Closing an energy window from both sides: 8 electrons in 7 orbitals of NiCH₃⁺ with its Ni–C bond stretched to 2.80 Å

NiCH₃⁺, with its Ni–C bond stretched from 1.85 to 2.80 Å. Its heavy atoms lie along y. Bond lengths in Å: C–H5 1.10. We keep 8 electrons in 7 localized ROHF/def2-SVP orbitals of the triplet, and freeze the other 28. Filled in the mean field: 1 = d(Ni), 2 = σ(C–H5), 3 = σ(Ni–C). Half filled: 4 = dxz(Ni), 5 = d′(Ni). Empty: 6 = σ*(Ni–C), 7 = σ*(C–H5).

H = Σ h_pq E_pq + ½ Σ (pq|rs)(E_pq E_rs − δ_qr E_ps), where E_pq = a_p†a_q + b_p†b_q, and a and b annihilate up and down electrons. Our bounds are for this finite model, defined by these rounded integrals, with h_pq = h_qp, (pq|rs) = (qp|rs) = (rs|pq) and all others zero. Repulsion integrals under 3 were replaced by their mean field. All energies are in millihartree.
h11 = −4895, h22 = −2817, h33 = −2760, h44 = −4918, h55 = −4793, h66 = −2495, h77 = −1919, h23 = −68, h26 = 64, h27 = −151, h35 = 177, h36 = −40, h37 = −16, h56 = 77, h57 = 1, h67 = 74
(11|11) = 1029, (11|22) = 170, (11|33) = 336, (11|44) = 993, (11|55) = 942, (11|66) = 277, (11|77) = 166, (22|22) = 701, (22|33) = 290, (22|44) = 170, (22|55) = 173, (22|66) = 364, (22|77) = 632, (33|33) = 332, (33|44) = 336, (33|55) = 341, (33|66) = 320, (33|77) = 281, (44|44) = 1047, (44|55) = 949, (44|66) = 277, (44|77) = 166, (55|55) = 1039, (55|66) = 279, (55|77) = 169, (66|66) = 373, (66|77) = 354, (77|77) = 628
(13|13) = 4, (14|14) = 22, (15|15) = 46, (16|16) = 3, (23|23) = 14, (26|26) = 25, (27|27) = 151, (34|34) = 4, (35|35) = 7, (36|36) = 106, (37|37) = 10, (45|45) = 46, (46|46) = 3, (56|56) = 4, (67|67) = 19
(11|23) = 8, (11|26) = −11, (11|27) = 14, (11|35) = −40, (11|36) = 89, (11|37) = −5, (11|56) = −18, (11|67) = −7, (22|23) = −8, (22|26) = 7, (22|27) = 8, (22|36) = −140, (22|37) = 25, (22|56) = −8, (22|67) = 4, (33|23) = 15, (33|26) = −15, (33|27) = 46, (33|35) = −8, (33|36) = −42, (33|56) = −5, (33|67) = −3, (44|23) = 8, (44|26) = −11, (44|27) = 14, (44|35) = −41, (44|36) = 89, (44|37) = −5, (44|56) = −19, (44|67) = −7, (55|23) = 8, (55|26) = −12, (55|27) = 15, (55|35) = −47, (55|36) = 86, (55|37) = −5, (55|56) = −22, (55|67) = −7, (66|23) = 11, (66|26) = −9, (66|27) = 80, (66|36) = −96, (66|56) = −7, (66|67) = 5, (77|23) = −10, (77|26) = 7, (77|27) = −16, (77|36) = −135, (77|37) = 22, (77|56) = −7, (77|67) = 8
(13|16) = 3, (23|26) = −18, (23|27) = 14, (23|36) = −5, (23|37) = 6, (23|67) = −12, (26|27) = −7, (26|36) = 3, (26|37) = −10, (26|67) = 19, (27|36) = −44, (27|37) = −10, (27|56) = −3, (27|67) = 5, (34|46) = 3, (35|36) = −4, (35|56) = 5, (36|37) = −5, (36|56) = 4, (36|67) = −5, (37|67) = −12

We want a narrow window on the energy E of the lowest triplet. Is the lower bound or the trial state more at fault? The variational 2-RDM (two-electron reduced density matrix) lower bound, or bootstrap, is a semidefinite program. Its unknowns are the one- and two-body moments (expectation values), and it minimizes ⟨H⟩ under conditions that the true state meets. The moments that it finds, the minimizer, need not be those of any state. They can be taken real, and averaged over spin rotations and the changes of orbitals' signs that leave H unchanged. For an open shell, averaging over rotations makes the program smaller but the bound weaker. We start with the sum rules ⟨N⟩ = 8, ⟨E_pq N⟩ = 8⟨E_pq⟩ and ⟨S²⟩ = 2, and with ⟨O†O⟩ ≥ 0 for every O that removes two electrons (the P condition), adds two (Q) or moves one (G). At each step we try further conditions, going on to larger ones, up to a limit, if none gains much. We shortlist them by their results, and from that list keep the cheapest that gains at least half as much as the best. We then try some larger trial states, and take the smallest that would gain more than that condition did. As if full CI were out of reach, we allow at most 499 coefficients.

For orbital 1, say, n1 = E11, m1 = 2 − n1, q1 = n1 − 1, S1 is its spin, and z1, s1 and d1 project on zero, single and double occupation. A configuration lists the number of electrons in each orbital. The upper bound comes from a cheap configuration-interaction (CI) trial state, here CI in the configurations 2221100, 2201120, 2021102, 2111111 and 2211110, at −18756.978. Its main configurations, with their weights rounded down, are 2221100 91.1%, 2201120 6.2%, 2211110 1.5%, 2021102 0.68%, 2111111 0.26%. We start from the minimizer's likeliest configuration, and add others, now and later, in order of their gains in perturbation theory. Numbers are computed in floating point unless they are called proved. Proved bounds are rounded outwards. Unproved energies and gains can be off by 1 in their last digit, as we round them so that they add up. Working uses the printed numbers, an expectation value given without working uses the unrounded moments, and a 0 may be a small number rounded.

Step 1. P, Q and G give −18767.053, which leaves a gap of 10.075. We show a few of the moments, rounded, in units of 10⁻⁴. We mostly pick ones that differ a lot from the trial state's, or that a test below depends on.
moment | meaning | trial state | minimizer
q4 | excess electrons in dxz(Ni) | 0 | 720
s4 | dxz(Ni) singly occupied | 10000 | 9279
z3 | σ(Ni–C) empty | 630 | 783
m3n6 | holes in σ(Ni–C) times electrons in σ*(Ni–C) | 2702 | 3840
S3·S4 | spin correlation of σ(Ni–C) and dxz(Ni) | 34 | 456
E63 | an electron from σ(Ni–C) to σ*(Ni–C) | −766 | −887
E63² | a pair from σ(Ni–C) to σ*(Ni–C) | −4793 | −5205
Against the trial state, the minimizer changes the terms of H that move no electrons by +15.53. Among the others, it saves most on moving an electron from σ(Ni–C) to σ*(Ni–C) (−7.25), then a pair from σ(Ni–C) to σ*(Ni–C) (−4.36), then a pair from σ(C–H5) to σ*(C–H5) (−3.91).

Erdahl's T1 condition is ⟨O†O + OO†⟩ ≥ 0 for any sum O of products of three annihilators. The three-body terms cancel. T2 is like T1, but for products of a creator followed by two annihilators. The negative eigenvalues of the whole T1 matrix, over spin orbitals, add up to −4020 in those units, with most weight on products of the orbitals 346 (21%), 355 (9%), 336 (9%) and 267 (8%). Those of T2 add up to −13598, led by 6†36 (9%), 6†56 (7%), 4†36 (6%) and 6†46 (6%).

To find the numbered tests, we scan thousands of simple inequalities at the minimizer, and pick a few that it breaks, favouring short ones with a large estimated gain.

(1) The spin of dxz(Ni) can couple to σ(Ni–C) only while that holds one electron, and S3·S4 is −¾ in a singlet and ¼ in a triplet. So S3·S4 ≤ ¼ s3.
⟨¼ s3 − S3·S4⟩ = ¼(942) − 456 = −220.5, which is impossible. The trial state gives 12.1.

(2) X = m3 − n6, or 2 less the electrons in σ(Ni–C) and σ*(Ni–C), takes integer values, so X² ≥ X.
⟨X⟩ = ⟨m3 − n6⟩ = 2508 − 1983 = 525
⟨X²⟩ = ⟨m3 + n6 + 2 z3 + 2 d6 − 2 m3n6⟩ = 2508 + 1983 + 2(783) + 2(853) − 2(3840) = 83
⟨½X(X − 1)⟩ = ½(83) − ½(525) = −221, which is impossible. The trial state gives 0.

Braces limit O to some orbitals. Three sets in braces give the orbitals for each of O's three factors. Doublet or quartet limits O to that spin. We can ask that a few orbitals have a positive reduced density matrix, with only the electron numbers and spins that the other orbitals can complete. Its higher moments are new unknowns, shared with any other condition on those orbitals.
A condition's cost is its number of Lagrange multipliers: one for an equation or inequality, and r(r + 1)/2 for each spin block with r rows, which makes 3724 for P, Q and G. Its least eigenvalue is that of its matrix at the current minimizer, in the moments' units, with a row for each distinct product of operators. Its gain is the rise in the bound when we add it and solve again. A density matrix has a row for each allowed state. Higher moments are chosen to make the least eigenvalue as large as possible, even where kept conditions share them.
To search for good orbitals for a type of condition, we estimate the gains of many choices, solve with up to three of the most promising, and list the best. Other candidates may just take the orbitals of a numbered test. In all we solve with 13 conditions, and list 7.
condition | cost | least eigenvalue | gain
density matrix of {3,6} | 15 | −37 | 1.469
density matrix of {3,4} | 15 | −110 | 0.146
T2 on {2,3} | 39 | −41 | 0.208
(1) for every choice of orbitals | 42 | – | 0.228
quartet T1 on {2,3,5,6,7} | 55 | −40 | 0.549
doublet T2 on {3,6}†{4}{3,5,6} | 78 | −428 | 0.433
density matrix of {3,5,6} | 104 | −25 | 2.230
We keep the density matrix of {3,6}, and the gap falls to 8.606.

We can also lower the upper bound. The trial state has 15 coefficients, one for each spin-adapted configuration, and we try some with more.
trial state | coefficients | fall in energy
the same CI with 2001122, 2201111, 2211020, 2021120, 2011112, 2101121, 2021111 and 2111102 added | 33 | 3.488
CISD (up to two electrons moved from 2221100) | 183 | 1.995
multireference CISD (up to two electrons moved from 2221100 or 2201120) | 285 | 3.591
CISDT (up to three electrons moved from 2221100) | 435 | 2.587
We move to the same CI with 2001122, 2201111, 2211020, 2021120, 2011112, 2101121, 2021111 and 2111102 added, at −18760.466, and the gap falls to 5.118.

Step 2.
moment | meaning | trial state | minimizer
z2 | σ(C–H5) empty | 83 | 111
m2n6 | holes in σ(C–H5) times electrons in σ*(Ni–C) | 71 | 329
S3·S4 | spin correlation of σ(Ni–C) and dxz(Ni) | 38 | 385
S4·S6 | spin correlation of dxz(Ni) and σ*(Ni–C) | −84 | 186
E63 | an electron from σ(Ni–C) to σ*(Ni–C) | −753 | −731

The negative eigenvalues of T1 add up to −3396, led by 346 (25%), 355 (12%), 267 (12%) and 356 (11%). Those of T2 add up to −12922, led by 3†34 (7%), 6†46 (7%), 4†36 (7%) and 6†36 (5%).

(3) The spin of σ(C–H5) can't pair fully with σ(Ni–C) and σ*(C–H5) at once. They have spin j ≤ 1, and its product with a spin ½ is at least −(j + 1)/2. So S2·(S3 + S7) ≥ −s2.
⟨s2 + S2·S3 + S2·S7⟩ = 33 + (−64) + (−11) = −42, which is impossible. The trial state gives 1.2.

(4) An odd number of electrons in σ(C–H5), σ*(Ni–C) and σ*(C–H5) leaves a net spin. With Y = m2 − n6 − n7 + 1 and T = S2 − S6 − S7, Y + 2Tz is odd, so its square is at least 1, and averaging over rotations gives 3Y² + 4T² ≥ 3.
⟨Y²⟩ = ⟨1 + 3 m2 − n6 − n7 + 2 z2 + 2 d6 + 2 d7 − 2 m2n6 − 2 m2n7 + 2 n6n7⟩ = 10000 + 3(255) − 1954 − 229 + 2(111) + 2(842) + 2(94) − 2(329) − 2(418) + 2(122) = 9426
⟨T²⟩ = ⟨¾ s2 + ¾ s6 + ¾ s7 − 2 S2·S6 − 2 S2·S7 + 2 S6·S7⟩ = ¾(33) + ¾(270) + ¾(40) − 2(13) − 2(−11) + 2(−55) ≈ 143
⟨3Y² + 4T² − 3⟩ = 3(9426) + 4(143) − 30000 = −1150, which is impossible. The trial state gives 96.

T2′ extends T2 by letting each of its two squares add its own single annihilators, on any of the same orbitals, to O.
We solve with 26 conditions, and list 9. From a long list like this one we also drop some at random, but never the best of all.
condition | cost | least eigenvalue | gain
(4) alone | 1 | – | 0.414
(3) alone | 1 | – | 0.131
T2 on {5,6} | 39 | −168 | 0.157
density matrix of {2,6,7} | 104 | −3.6 | 1.033
density matrix of {3,5,6} | 104 | −20 | 0.761
(3) for every choice of orbitals | 105 | – | 0.329
T2′ on {3,5,6}†{3,5}{3,6} | 423 | −207 | 0.592
T1 on {2,3,5,6,7} | 875 | −225 | 3.108
T2′ on {3,4,5,6}†{3,5,6}{3,5,6} | 1068 | −450 | 0.912
We keep T1 on {2,3,5,6,7}, and the gap falls to 2.010.

trial state | coefficients | fall in energy
the same CI with 2121101 and 2211101 added | 39 | 0.194
the same CI with 2121101, 2211101, 2201102, 2011121, 2211200, 2121110, 2101112 and 2201210 added | 51 | 0.381
multireference CISD (up to two electrons moved from 2221100 or 2201120) | 285 | 0.103
multireference CISD (up to two electrons moved from 2221100, 2201120 or 2211110) | 360 | 0.421
The condition gained more, so the trial state stays.

Step 3.
moment | meaning | trial state | minimizer
z2 | σ(C–H5) empty | 83 | 92
q4q5 | excess electrons in dxz(Ni) times excess electrons in d′(Ni) | 0 | −60
S2·S4 | spin correlation of σ(C–H5) and dxz(Ni) | −2 | −166
S3·S4 | spin correlation of σ(Ni–C) and dxz(Ni) | 38 | 282
E63 | an electron from σ(Ni–C) to σ*(Ni–C) | −753 | −844
Against the trial state, the minimizer changes the terms of H that move no electrons by +4.44. Among the others, it saves most on moving an electron from σ(Ni–C) to σ*(Ni–C) (−2.55).

The negative eigenvalues of T1 add up to −1240, led by 346 (60%), 247 (18%), 246 (4%) and 455 (4%). Those of T2 add up to −4986, led by 6†46 (15%), 3†34 (14%), 4†36 (13%) and 2†24 (8%).

(5) W = 2 S2·S4 + S1·S2 vanishes unless σ(C–H5) has an unpaired electron. If only orbital 4 has one too, W ≥ −3/2, and if only 1 has, W ≥ −¾. If both have, W is ¾ in the quartet and −¾ ± ½√3 in the doublets. So, rounding down, W ≥ −(13/8) s2.
⟨(13/8) s2 + 2 S2·S4 + S1·S2⟩ = (13/8)(58) + 2(−166) + 0 ≈ −238, which is impossible. The trial state gives 43. Mixing in 238/281 ≈ 85% of the trial state would repair it, so alone it can close at most that much of the gap.

(6) X = q4 + q5 − m1, the electrons in d(Ni), dxz(Ni) and d′(Ni) less 4, takes integer values, so X² ≥ X.
⟨X⟩ = ⟨q4 + q5 − m1⟩ = 106 + 46 − 5 = 147
⟨X²⟩ = ⟨2 + m1 + 2 z1 − s4 − s5 − 2 m1q4 − 2 m1q5 + 2 q4q5⟩ = 20000 + 5 + 2(2) − 9892 − 9943 − 2(5) − 2(2) + 2(−60) = 40
⟨½X(X − 1)⟩ = ½(40) − ½(147) = −53.5, which is impossible. The trial state gives 3.9.

We solve with 13 conditions, and list 9.
condition | cost | least eigenvalue | gain
(6) alone | 1 | – | 0.415
(5) alone | 1 | – | 0.023
doublet T2 on {3,6}†{4}{3,6} | 36 | −346 | 0.218
density matrix of {1,4,5} | 104 | −1.9 | 0.417
density matrix of {1,2,4} | 104 | −5.1 | 0.025
density matrix of {2,6,7} | 104 | −0.35 | 0.188
T2 on {3,4,6} | 423 | −400 | 0.258
density matrix of {3,4,5,6} | 878 | −9.9 | 0.936
T2′ on {3,5,6}†{3,6}{4,5,6} | 981 | −412 | 0.288
We keep the density matrix of {3,4,5,6}, and the gap falls to 1.074.

trial state | coefficients | fall in energy
the same CI with 2121101 and 2211101 added | 39 | 0.194
the same CI with 2121101, 2211101, 2201102 and 2011121 added | 43 | 0.286
the same CI with 2121101, 2211101, 2201102, 2011121, 2211200, 2121110, 2101112 and 2201210 added | 51 | 0.381
multireference CISD (up to two electrons moved from 2221100, 2201120 or 2211110) | 360 | 0.421
The condition gained more, so the trial state stays.

Step 4.
moment | meaning | trial state | minimizer
q4 | excess electrons in dxz(Ni) | 0 | 178
s4 | dxz(Ni) singly occupied | 10000 | 9821
m1n7 | holes in d(Ni) times electrons in σ*(C–H5) | 0 | 166
m2q4 | holes in σ(C–H5) times excess electrons in dxz(Ni) | 0 | 158
E63 | an electron from σ(Ni–C) to σ*(Ni–C) | −753 | −822

The negative eigenvalues of T1 add up to −142, led by 127 (49%), 247 (23%), 177 (15%) and 167 (5%). Those of T2 add up to −1054, led by 7†27 (10%), 2†17 (9%), 2†12 (6%) and 2†27 (5%).

(7) An odd number of electrons in d(Ni), σ(C–H5), dxz(Ni) and σ*(C–H5) leaves a net spin. With Y = m1 + m2 − q4 − n7 and T = S1 − S2 + S4 − S7, Y + 2Tz is odd, so 3Y² + 4T² ≥ 3.
⟨Y²⟩ = ⟨1 + m1 + m2 + n7 + 2 z1 + 2 z2 − s4 + 2 d7 + 2 m1m2 − 2 m1q4 − 2 m1n7 − 2 m2q4 − 2 m2n7 + 2 q4n7⟩ = 10000 + 156 + 227 + 207 + 2(1) + 2(91) − 9821 + 2(82) + 2(163) − 2(156) − 2(166) − 2(158) − 2(368) + 2(143) = 33
⟨T²⟩ = ⟨¾ s1 + ¾ s2 + ¾ s4 + ¾ s7 − 2 S1·S2 + 2 S1·S4 − 2 S1·S7 − 2 S2·S4 + 2 S2·S7 − 2 S4·S7⟩ = ¾(154) + ¾(46) + ¾(9821) + ¾(42) − 2(33) + 2(0) − 2(18) − 2(17) + 2(−13) − 2(15) ≈ 7355
⟨3Y² + 4T² − 3⟩ = 3(33) + 4(7355) − 30000 = −481, which is impossible. The trial state gives 176. So alone it can close at most 481/657 ≈ 73% of the gap.

We solve with 13 conditions, and list 7.
condition | cost | least eigenvalue | gain
(7) alone | 1 | – | 0.012
density matrix of {1,4,5} | 104 | −0.16 | 0.240
quartet T2 on {2,3,6,7} | 300 | −5.0 | 0.157
T2 on {2,6,7} | 423 | −4.5 | 0.125
density matrix of {2,3,6,7} | 878 | −0.14 | 0.389
density matrix of {1,2,4,7} | 878 | −1.1 | 0.031
doublet T2 on {1,2,7}†{4,7}{1,2,4,6,7} | 1176 | −18 | 0.005
We keep the density matrix of {1,4,5}, and the gap falls to 0.834.

trial state | coefficients | fall in energy
the same CI with 2121101, 2211101, 2201102 and 2011121 added | 43 | 0.286
the same CI with 2121101, 2211101, 2201102, 2011121, 2211200, 2121110, 2101112 and 2201210 added | 51 | 0.381
multireference CISD (up to two electrons moved from 2221100 or 2201120) | 285 | 0.103
multireference CISD (up to two electrons moved from 2221100, 2201120 or 2211110) | 360 | 0.421
We move to the same CI with 2121101, 2211101, 2201102 and 2011121 added, at −18760.752, and the gap falls to 0.548.

We stop here, at our limit of four steps.

These four additions cost 1872. Leaving out each addition in turn would lose 0.000, 2.515, 0.759 and 0.240. So the density matrix of {3,6} could now be dropped. For comparison, with the last trial state, P, Q and G would leave 1.126 with all of T1 at a cost of 6958, or 0.330 with all of T2′ at a cost of 74781.

For the member of the multiplet with Sz = S, which S₊ annihilates, instead of the average over rotations, P, Q and G alone would cost 10675 and leave an energy gap of 2.241.

For the conditions that we kept, the Lagrange multipliers write H as a constant plus terms with nonnegative expectation values (a sum-of-squares certificate, too long to print). Rounding them and the trial state, checking in exact arithmetic and rounding the result outwards proves −18761.300 ≤ E ≤ −18760.752.
Evaluating the certificate in the trial state shows where the remaining gap is, rounded so as to add up: 0.035 in P, 0.036 in Q, 0.219 in G, 0.144 in T1 on {2,3,5,6,7} and 0.114 in the density matrix of {3,4,5,6}. The other conditions have under 0.001 each. Full CI, which is affordable here, gives −18760.898, so 0.146 of the gap is the trial state's own error.